Is there a bond in the 5gφ state of an electron and the charges 1.5 and 1?

An electron in ℝ³ has H = −½Δ − 1.5/r_A − 1/r_B in atomic units, with A and B fixed R apart. In ξ = (r_A+r_B)/R and η = (r_B−r_A)/R, the level that becomes 5g in the united atom, 5gφ, has axial angular momentum m = 3, no node in ξ and one node in η. With its energy E(R), does W = E + 1.5/R have a well, or dip under its limit at infinite R?

Bounds are rounded outwards (lower ones down, upper ones up), with distances after "good to" rounded up. The percentage and the limit on t come from the printed numbers, and are rounded down.

4fφ and 5gφ never cross, so at large R they end at −9/128 (n = 4 on A) and −9/200 (n = 5 on A), 5gφ with parabolic numbers n₁ = 0, n₂ = 1. There W ≈ −0.04500 + 1/(2R) − 5/R² + 100/R³ (uncertified), which repels at long range through the charges 1 and 0.5 of the fragments.

With E = −2p²/R², 2r_Ar_B(H−E) is the sum of X = −∂(ξ²−1)∂ + 9/(ξ²−1) + p²(ξ²−1) − 2.5Rξ on ξ > 1 and Y = −∂(1−η²)∂ + 9/(1−η²) + p²(1−η²) − 0.5Rη on |η| < 1. X's lowest eigenvalue α and Y's second β grow with p and cancel at the level, so 5gφ lies above a trial energy exactly when α + β > 0 there. On Laguerre and Legendre series, X and Y are diagonal plus a sum of squares. Dropping the squares beyond a cut gives exact floors under α and β, and zeroing the coefficients beyond it gives ceilings. At R = 32.6, cuts at N Laguerre and L Legendre terms give:
N | L | W ≥ | W ≤ | above −9/200?
2 | 3 | −0.1007 | −0.0304 | undecided
2 | 5 | −0.0431 | −0.0329 | yes
2 | 7 | −0.0355 | −0.0335 | yes
3 | 9 | −0.0338 | −0.0336 | yes

By the virial theorem the product RE falls as R grows, with slope −⟨−½Δ⟩. So a floor under E at R keeps W ≥ −9/200 inwards as far as (RE + 1.5)/(−9/200). From R = 120:
E(120) ≥ −0.0537, so RW ≥ 120×(−0.0537) + 1.5 = −4.944, good to 110.
E(110) ≥ −0.0545, so RW ≥ 110×(−0.0545) + 1.5 = −4.495, good to 100.
E(100) ≥ −0.0555, so RW ≥ 100×(−0.0555) + 1.5 = −4.05, good to 90.
E(90) ≥ −0.0567, so RW ≥ 90×(−0.0567) + 1.5 = −3.603, good to 80.1.
E(80.1) ≥ −0.0582, so RW ≥ 80.1×(−0.0582) + 1.5 = −3.16182, good to 70.3.
E(70.3) ≥ −0.0601, so RW ≥ 70.3×(−0.0601) + 1.5 = −2.72503, good to 60.6.
E(60.6) ≥ −0.0626, so RW ≥ 60.6×(−0.0626) + 1.5 = −2.29356, good to 51.
E(51) ≥ −0.0661, so RW ≥ 51×(−0.0661) + 1.5 = −1.8711, good to 41.6.
E(41.6) ≥ −0.0713, so RW ≥ 41.6×(−0.0713) + 1.5 = −1.46608, good to 32.6.
E(32.6) ≥ −0.0798, so RW ≥ 32.6×(−0.0798) + 1.5 = −1.10148, good to 24.5.
E(24.5) ≥ −0.0912, so RW ≥ 24.5×(−0.0912) + 1.5 = −0.7344, good to 16.4.
E(16.4) ≥ −0.106, so RW ≥ 16.4×(−0.106) + 1.5 = −0.2384, good to 6.
E(6) ≥ −0.122, so RW ≥ 6×(−0.122) + 1.5 = 0.768, which isn't negative.
These 13 steps (70 ms) prove W ≥ −9/200 for all R ≤ 120. They exclude neither a well above −9/200 nor one beyond 120. The 0.5/R alone would allow steps of 0.5/(9/200) ≈ 11.1; the first is 10, and the shortest but the last 8.1.

At R = 32.6, E ≤ −0.07970 lies at least 0.0347 under −9/200, which is at least 75.4% of the repulsion 1.5/32.6. Multiplying both charges by t and dividing R by t multiplies E by t² and the repulsion by t³, so 5gφ would dip under its limit for t < 0.754.